A lower bound from overlapping impurity models for a C₁₄H₁₄ hydrocarbon with one hexagon in the Hubbard model

The molecule is C₁₄H₁₄, with the SMILES C=CC=C1C=CC(=CC=C)C(=C)C1=C. Its 14 carbons, numbered in that order, have one π orbital each, and the 14 bonds are 1–2–…–10, 11–12, 13–14, 4–13, 7–11 and 11–13. The Hamiltonian is H = −Σ tᵢⱼhᵢⱼ + U Σ nᵢ↑nᵢ↓, where hᵢⱼ = Σσ (c†ᵢσ cⱼσ + h.c.) hops along a bond. The hopping tᵢⱼ is 0.9 on 2–3, 4–5, 4–13, 6–7, 7–11, 8–9 and 11–13, and 1.1 on the other bonds, with U = 3.

We bound E₀, the lowest energy of this finite lattice model with 14 π electrons, by writing H as small impurity models plus free electrons.

Bounds are rounded outwards (lower ones down, upper ones up, after a tiny safety margin that can shift even round values). Gaps and their percentages come from the printed numbers.

The Hückel levels are ±2.288, ±1.799, ±1.503, ±1.297, ±1.127, ±0.552 and ±0.390, so 14 free electrons close a shell below a gap of 0.780. The best determinant found, which breaks spin symmetry with |n↑ − n↓| up to 0.74, gives −8.339 and a matrix-product state of bond dimension 320 gives E₀ ≤ −9.993. The difference, 1.654, serves as the correlation energy.

Let P be the spin-summed density matrix of free electrons at a temperature τ. For τ = 0.7, the best of seven tried for single atoms, the chemical potential is 0.00 and the occupations, each rounded from its full value, are 1.93, 1.86, 1.79, 1.73, 1.67, 1.38, 1.27, 0.73, 0.62, 0.33, 0.27, 0.21, 0.14 and 0.07. In P, atom i is tied to just one other orbital, its bath fᵢ ∝ Σ Pᵢⱼcⱼ over j ≠ i. Since 3n↑n↓ = 1.5(n − 1)² + 1.5(n − 1), we take from H, for each atom, the two-orbital piece 1.5(nᵢ − 1)² − vΣσ(c†ᵢσfᵢσ + h.c.), with fᵢ normalized. What remains has no interaction, and the lowest energies of all the parts add up to a lower bound, although the fᵢ overlap. A piece's lowest energy is 0.75 − √(0.5625 + 4v²). Below, fᵢ is row i of 100P, rounded and without its smallest entries, for the first of the equivalent atoms; v is tuned; and the slack is the piece's mean in the symmetry-averaged trial state less its bound.

atoms | fᵢ ∝ | v | energy ≥ | slack
1, 10 | 60c₂ − 6c₄ | 0.43 | −0.3911 | 0.043
2, 9 | 60c₁ + 43c₃ − 4c₅ − 4c₁₃ | 0.71 | −0.8559 | 0.072
3, 8 | 52c₄ + 43c₂ − 6c₁₄ − 5c₆ − 3c₁₁ | 0.5 | −0.5001 | 0.115
4, 7 | 52c₃ + 41c₅ + 37c₁₃ − 6c₁ − 6c₇ − 3c₁₂ | 0.63 | −0.7164 | 0.120
5, 6 | 57c₆ + 41c₄ − 7c₁₁ − 5c₈ − 4c₂ − 4c₁₄ | 0.57 | −0.6146 | 0.088
11, 13 | 57c₁₂ + 37c₇ + 37c₁₃ − 7c₅ − 4c₉ − 3c₃ | 0.69 | −0.8207 | 0.094
12, 14 | 57c₁₁ − 7c₁₄ − 6c₈ − 4c₆ − 3c₄ | 0.39 | −0.3321 | 0.057

The 14 pieces add up to at least −8.4618. H's one-body matrix less theirs has eigenvalues e = ±0.7708, ±0.3952, ±0.2029, ±0.0976, ±0.0555, ±0.0013 and ±0.0002, and the remainder is Σ e(n − 1) over those orbitals. With 14 electrons Σ e(n − 1) is at least −3.048, so E₀ ≥ −3.048 − 8.4618 = −11.5098. The 14 pieces' slacks add up to 1.178, which is 78% of the 1.5168 between this and the upper bound. The pieces take so much hopping that the gap at the Fermi level shrinks from 0.780 to almost nothing in the remainder.

With P unrounded, τ sets how far the baths reach. A piece can also be a bond with its baths (orthogonalized to it and each other), any one-body terms and tuned shares of U. Each bound is found and verified in about 0.1 s for atoms and 0.6 s for bonds, and gaps are shares of the correlation energy.

τ | neighbours' share of Σ Pᵢⱼ², i ≠ j | E₀ ≥ from 14 atoms | gap | E₀ ≥ from 14 bonds | gap
0.1 | 87% | −12.756 | 167% | −10.710 | 43%
0.2 | 91% | −12.374 | 144% | −10.693 | 42%
0.3 | 94% | −11.989 | 121% | −10.671 | 41%
0.5 | 97% | −11.611 | 98% | −10.512 | 31%
0.7 | 98% | −11.524 | 93% | −10.401 | 25%
1 | 99% | −11.551 | 94% | −10.365 | 22%
2 | 99.9% | −11.710 | 104% | −10.483 | 30%

At τ = 1, the 18 connected triples with their baths (up to six orbitals, 21 s) give E₀ ≥ −10.192, a gap of 12%. Without baths, the bounds and gaps are −17.914 (479%) for atoms, −14.500 (272%) for bonds, −11.898 (115%) for triples and −10.635 (39%) for connected sets of four. At best, −10.192 ≤ E₀ ≤ −9.993. At other U, the best of those temperatures give:

U | best determinant | E₀ ≤ | τ | E₀ ≥ from atoms | gap | τ | E₀ ≥ from bonds | gap
0.5 | −16.163 | −16.236 | 0.2 | −16.387 | 207% | 0.1 | −16.264 | 38%
1 | −14.413 | −14.705 | 0.3 | −15.168 | 159% | 0.1 | −14.804 | 34%
2 | −10.962 | −12.076 | 0.5 | −13.173 | 98% | 0.7 | −12.352 | 25%
4 | −6.589 | −8.383 | 1 | −10.120 | 97% | 1 | −8.800 | 23%
8 | −3.472 | −4.847 | 2 | −6.433 | 115% | 2 | −5.178 | 24%